The hyperfine ground state of a donor with 93 nuclei

A spin 1/2, S₁, has H = Σ A S₁·I (model values, MHz) with 1 × ⁷⁵As (I = 3/2, A = 60), 4 × ²⁹Si (I = 1/2, A = 12), 4 × ²⁹Si (I = 1/2, A = 8), 12 × ²⁹Si (I = 1/2, A = 6), 24 × ²⁹Si (I = 1/2, A = 5), 24 × ²⁹Si (I = 1/2, A = 4) and 24 × ²⁹Si (I = 1/2, A = 3). Bound the lowest energy E₀.

Bounds are rounded outwards (lower ones down, upper ones up), term by term in the sums for δ. Errors come from the printed bounds.

E₀ is at least the sum of the minima of H's parts, and for spins a ≤ b a dot product lies between −a(b+1) and ab. Nucleus by nucleus, E₀ ≥ −60×(1/2)×(3/2 + 1) − 4×12×(1/2)×(1/2 + 1) − 4×8×(1/2)×(1/2 + 1) − 12×6×(1/2)×(1/2 + 1) − 24×5×(1/2)×(1/2 + 1) − 24×4×(1/2)×(1/2 + 1) − 24×3×(1/2)×(1/2 + 1) = −405.

Call the groups' total spins S₂ to S₈. A star of bonds has no sign problem, so by Perron–Frobenius the ground state has each at its largest size, K = 3/2 for S₂, 4×1/2 = 2 for S₃, 4×1/2 = 2 for S₄, 12×1/2 = 6 for S₅, 24×1/2 = 12 for S₆, 24×1/2 = 12 for S₇ and 24×1/2 = 12 for S₈. Lieb–Mattis gives its total spin, S = |3/2 + 2 + 2 + 6 + 12 + 12 + 12 − 1/2| = 47. The collinear state gives E₀ ≤ −(1/2)×(60×3/2 + 12×2 + 8×2 + 6×6 + 5×12 + 4×12 + 3×12) = −155, and group by group E₀ ≥ −60×(1/2)×(3/2 + 1) − 12×(1/2)×(2 + 1) − 8×(1/2)×(2 + 1) − 6×(1/2)×(6 + 1) − 5×(1/2)×(12 + 1) − 4×(1/2)×(12 + 1) − 3×(1/2)×(12 + 1) = −204.

Slice the couplings into nested layers, each with one coupling to a sum of spins S(…):
  48 S₁·S₂ ≥ −48×(1/2)×(3/2 + 1) = −60
  4 S₁·S(2,3) ≥ −4×(1/2)×(7/2 + 1) = −9
  2 S₁·S(2,3,4) ≥ −2×(1/2)×(11/2 + 1) = −6.5
  S₁·S(2,3,4,5) ≥ −1×(1/2)×(23/2 + 1) = −6.25
  S₁·S(2…6) ≥ −1×(1/2)×(47/2 + 1) = −12.25
  S₁·S(2…7) ≥ −1×(1/2)×(71/2 + 1) = −18.25
  3 S₁·S(2…8) ≥ −3×(1/2)×(95/2 + 1) = −72.75
So E₀ ≥ −185.

For spin 1/2 and A > 0 the ground state has every group up and the central spin down, mixed with single flip-flops. Its energy is −ΣAK/2 − δ, where the secular equation reads δ = Σ A²K/(2ΣAK + 2δ − A). Here 2ΣAK = 620 and A²K = 60²×3/2 = 5400, 12²×2 = 288, 8²×2 = 128, 6²×6 = 216, 5²×12 = 300, 4²×12 = 192, 3²×12 = 108. The right side falls with δ, so upper and lower bounds alternate, starting from half the largest A:
  δ ≤ 30 gives δ ≥ 5400/620 + 288/668 + 128/672 + 216/674 + 300/675 + 192/676 + 108/677 ≥ 8.7 + 0.43 + 0.19 + 0.32 + 0.44 + 0.28 + 0.15 = 10.51
  δ ≥ 10.51 gives δ ≤ 5400/581.02 + 288/629.02 + 128/633.02 + 216/635.02 + 300/636.02 + 192/637.02 + 108/638.02 ≤ 9.3 + 0.46 + 0.21 + 0.35 + 0.48 + 0.31 + 0.17 = 11.28
  δ ≤ 11.28 gives δ ≥ 5400/582.56 + 288/630.56 + 128/634.56 + 216/636.56 + 300/637.56 + 192/638.56 + 108/639.56 ≥ 9.269 + 0.456 + 0.201 + 0.339 + 0.47 + 0.3 + 0.168 = 11.203
  δ ≥ 11.203 gives δ ≤ 5400/582.406 + 288/630.406 + 128/634.406 + 216/636.406 + 300/637.406 + 192/638.406 + 108/639.406 ≤ 9.272 + 0.457 + 0.202 + 0.34 + 0.471 + 0.301 + 0.169 = 11.212
So E₀ ≥ −(620/4 + 11.212) = −166.212, and E₀ ≤ −166.203.

From above, couple spins of sizes a and b to c (a ⊗ b → c), step by step. In a coupled state Sᵢ acts as gᵢS(X) (projection theorem), with g = 1 at first. Joining X to Y adds the energy G times the product S(X)·S(Y), where G = Σ A gᵢgⱼ over the bonds between them:
  Align S(2…7) to 71/2: g = 3/71 for spin 3/2, 4/71 for spin 2, 12/71 for spin 6 and 24/71 for spin 12.
  S₁ with S(2…7), 1/2 ⊗ 71/2 → 35: product (1260 − 0.75 − 1295.75)/2 = −18.25, G = 60×(3/71) + 12×(4/71) + 8×(4/71) + 6×(12/71) + 5×(24/71) + 4×(24/71) = 548/71, energy −10001/71; g scales by (0.75 − 18.25)/1260 = −1/72 and 73/72.
  S(1…7) with S₈, 35 ⊗ 12 → 47: product (2256 − 1260 − 156)/2 = 420, G = 3×(−1/72) = −1/24, energy −17.5.
So E₀ ≤ −10001/71 − 17.5 < −158.35, with S = 47.

Diagonalizing 8 states certifies −166.2100 ≤ E₀ ≤ −166.2099 MHz. Measured from the upper end, and relative to the 11.2099 that it gains below the collinear state, the errors are 2130% for nuclei, 337% for groups, 168% for layers, 0.019% for δ's lower bound on E₀ and 70% for the coupled state. At total Sᶻ = 47, ⟨Sᶻ⟩ ≈ −0.463 for S₁, 1.469 for S₂, 1.999 for S₃, 1.999 for S₄, 5.999 for S₅, 11.999 for S₆, 11.999 for S₇ and 11.999 for S₈.